Weighted cluster bounds for the Hubbard model on the anisotropic triangular lattice at n = 1/3

Spin-½ electrons move on an infinite two-dimensional lattice. The bond vectors, in the lattice basis, are of two types:
  α (sides): (1,0), (0,1), with t = 1
  β (one diagonal): (1,1), with t = 0.8
Each site has six bonds.

  H = −Σ_bonds t T_ij + Σ_sites U d_i,

with T_ij = Σ_σ (c†_iσ c_jσ + h.c.), n_i = n_i↑ + n_i↓ and d_i = n_i↑ n_i↓. Here U = 4. There are n = 1/3 electrons per site, and e is the ground-state energy per site. How well do clusters of 2 to 8 sites, and stars, bound e from below?

Bounds are rounded outwards (lower ones down, upper ones up), and levels are rounded down unless marked “about”. Unless stated otherwise, gaps and percentages come from the printed numbers.

Single bonds. Sharing each site's terms equally among its bonds writes H − μ Σ n_i, with μ = −5, as a sum of two-site operators h.
  α, 2 per cell: h = −T_12 + (2/3)(d_1 + d_2) + (5/6)(n_1 + n_2). Its covalent and even ionic singlets form [[5/3, −2], [−2, 7/3]]. With N = 0 to 4 electrons the lowest levels are 0, −1/6, 2 − (1/3)√37 ≥ −0.0276, 13/6 and 14/3.
  β, 1 per cell: h = −0.8 T_12 + (2/3)(d_1 + d_2) + (5/6)(n_1 + n_2). Its covalent and even ionic singlets form [[5/3, −1.6], [−1.6, 7/3]]. The levels are 0, 1/30, 2 − (1/15)√601 ≥ 0.3656, 71/30 and 14/3.
A cell has ⟨Σ n_i⟩ = 1/3, so e ≥ 2 × (−0.1667) + 0 − 5 × 1/3 ≥ −2.0001.

Stars. Give each site its own terms, with μ = −1.5, and half of each of its bonds. Its neighbours then enter through a single orbital 2, with hopping ½√(Σt²).
  Σt² = 4 × 1² + 2 × 0.8², so h = −√1.32 T_12 + 4 d_1 + 1.5 n_1, with lowest levels 0, 0.75 − 0.05√753 ≥ −0.6221, −1.1401, 1.2696 and 7 for N = 0 to 4.
So e ≥ −1.1401 − 1.5 × 1/3 = −1.6401.

Upper bounds come from trial states. Uncorrelated sites, filled at random so as to minimize just the on-site terms, have energy 0. A Hartree–Fock state with no appreciable local spins and about equal densities on all sites gives e ≤ −1.2464. Separate strips holding 5/6 of the bonds, in matrix-product states of bond dimension 50, give e ≤ −1.1365. A gap is the distance from a lower bound to −1.2464, relative to the energy 1.2464 gained over the uncorrelated sites.

Anderson's clusters. Averaging a ground state over the lattice's symmetries keeps its energy and gives equivalent terms equal means. So if a cluster operator h has the same total coefficient, for each type of term, as one cell of H − μ Σ n_i, then e − (1/3)μ = ⟨h⟩, which is at least the lowest level λ of h over all sectors of particle number and Sᶻ. Each bound has its own best μ, and a cluster's means refer to a mixture of the lowest states of h with the right density. The table gives the lower bound on e when each total is shared equally, and when the shares are optimized. Sites are named by position, so 10 is the site at (1,0).
row | sites | shape | bonds | largest sector | equal weights | optimized | gap | seconds
(a) | 00 01 11 | triangle | 2α 1β | 9 | −1.8697 | −1.8667 | 50% | <0.1
(b) | 00 01 10 11 | two triangles | 4α 1β | 36 | −1.8901 | −1.7989 | 44% | <0.1
(c) | 00 01 02 11 12 | three triangles | 5α 2β | 100 | −1.8593 | −1.7816 | 43% | 0.2
(d) | 00 01 02 10 11 12 | four triangles | 7α 2β | 400 | −1.9013 | −1.7793 | 43% | 0.3
(e) | 00 01 10 11 12 21 | four triangles | 6α 3β | 400 | −1.9108 | −1.7786 | 43% | 0.4
(f) | 00 01 10 11 12 21 22 | six triangles | 8α 4β | 1225 | −1.6939 | −1.6261 | 30% | 1
(g) | 00 01 02 10 11 12 21 22 | seven triangles | 10α 4β | 4900 | −1.6379 | −1.5665 | 26% | 10
With equal weights (b), (d) and (e) each lose to some smaller cluster. Optimized, (f) with 7 sites beats every equal-weight row.

Number the sites as listed, from 1. Row (a) has bonds α 12 23, β 13. Its optimized weights, at μ = −4.47, round to
  h = −2(T_12 + T_23)/2 − 0.8 T_13 + 2.67(d_1 + d_3)/2 + 1.33 d_2 + 2.85(n_1 + n_3)/2 + 1.62 n_2.
With 0, 1, 2, … electrons the lowest levels are about 0.00, −0.377, −0.374, 2.25, 5.43, 8.99, 12.94. The proved minimum gives e ≥ −0.3767 − 4.47 × 1/3 = −1.8667.

Row (d) has bonds α 12 14 23 25 36 45 56, β 15 26. Its optimized weights, at μ = −3.34, round to
  h = −0.7(T_12 + T_56)/2 − 0.05(T_14 + T_36)/2 − 0.63(T_23 + T_45)/2 − 0.62 T_25 − 0.8(T_15 + T_26)/2 + 1.06(d_1 + d_6)/2 + 2.63(d_2 + d_5)/2 + 0.31(d_3 + d_4)/2 + 0.83(n_1 + n_6)/2 + 2.44(n_2 + n_5)/2 + 0.07(n_3 + n_4)/2.
The levels are about 0.00, −0.38, −0.666, −0.660, −0.59, −0.35, −0.08, 0.50, 1.35, 2.98, 4.76, 7.49, 10.68. The proved minimum gives e ≥ −0.6660 − 3.34 × 1/3 ≥ −1.7794. Keeping more decimals of the minimum gives −1.7793.

Row (e) has bonds α 12 13 24 34 45 46, β 14 25 36. Its optimized weights, at μ = −3.33, round to
  h = −(T_24 + T_34)/2 − (T_45 + T_46)/2 − 0.7 T_14 − 0.1(T_25 + T_36)/2 + 0.42 d_1 + 0.7(d_2 + d_3)/2 + 2.18 d_4 + 0.7(d_5 + d_6)/2 + 0.35 n_1 + 0.44(n_2 + n_3)/2 + 2.11 n_4 + 0.43(n_5 + n_6)/2.
The levels are about 0.00, −0.38, −0.669, −0.46, −0.21, 0.15, 0.58, 1.09, 1.69, 2.30, 2.98, 6.00, 10.66. The proved minimum gives e ≥ −0.6686 − 3.33 × 1/3 = −1.7786.

Row (f) has bonds α 12 13 24 34 45 46 57 67, β 14 25 36 47. In its certificate, at μ = −1.66, h is the sum over rows of the coefficient times the average of the operators.
operators | equal share | mean at equal shares (uncertified) | optimized coefficient, rounded
T_ij on α bonds, total −2:
  T_12, T_13, T_57, T_67 | 1/2 | 0.58 | −0.04
  T_24, T_34, T_45, T_46 | 1/2 | 0.74 | −1.96
T_ij on β bonds, total −0.8:
  T_14, T_47 | 1/2 | 0.71 | −0.81
  T_25, T_36 | 1/2 | 0.43 | 0.01
d_i, total 4:
  d_1, d_7 | 2/7 | 0.01 | 0.4
  d_2, d_3, d_5, d_6 | 4/7 | 0.01 | 1.32
  d_4 | 1/7 | 0.06 | 2.28
n_i, total 1.66:
  n_1, n_7 | 2/7 | 0.33 | −0.02
  n_2, n_3, n_5, n_6 | 4/7 | 0.27 | −0.06
  n_4 | 1/7 | 0.57 | 1.74
The levels are about 0.00, −0.58, −1.072, −1.075, −1.069, −1.042, −1.01, −0.93, −0.74, −0.51, −0.21, 0.09, 0.40, 2.98, 7.32. The proved minimum gives e ≥ −1.0746 − 1.66 × 1/3 ≥ −1.6280. A separate certificate, not shown, has less rounded coefficients, and its own minimum over all particle numbers gives −1.6261. Equal weights let ⟨n_4⟩ exceed ⟨n_2⟩ by 0.30, and the optimum brings both to about 0.33.

Reweighting (f) gains 0.0678, or 15% of its gap at equal weights. By the unrounded bounds of separate runs, reweighting only T_ij gives 93% of that gain, only n_i gives 92% and only d_i gives 50%. Reweighting all but T_ij gives 95%, all but n_i gives 94% and all but d_i gives 94%.

The gap 0.3797 of (f) splits among the terms of H by the difference of their uncertified means:
term | coefficient per site | mean in the bound | in the best trial state | part of the gap
T_ij on α bonds | −2 | 0.629 | 0.490 | 0.278
T_ij on β bonds | −0.8 | 0.543 | 0.471 | 0.058
d_i | 4 | 0.017 | 0.028 | 0.044

Result: −1.5665 ≤ e ≤ −1.2464, a gap of 26%. The lower bound comes from row (g), by a separate certificate that is not shown.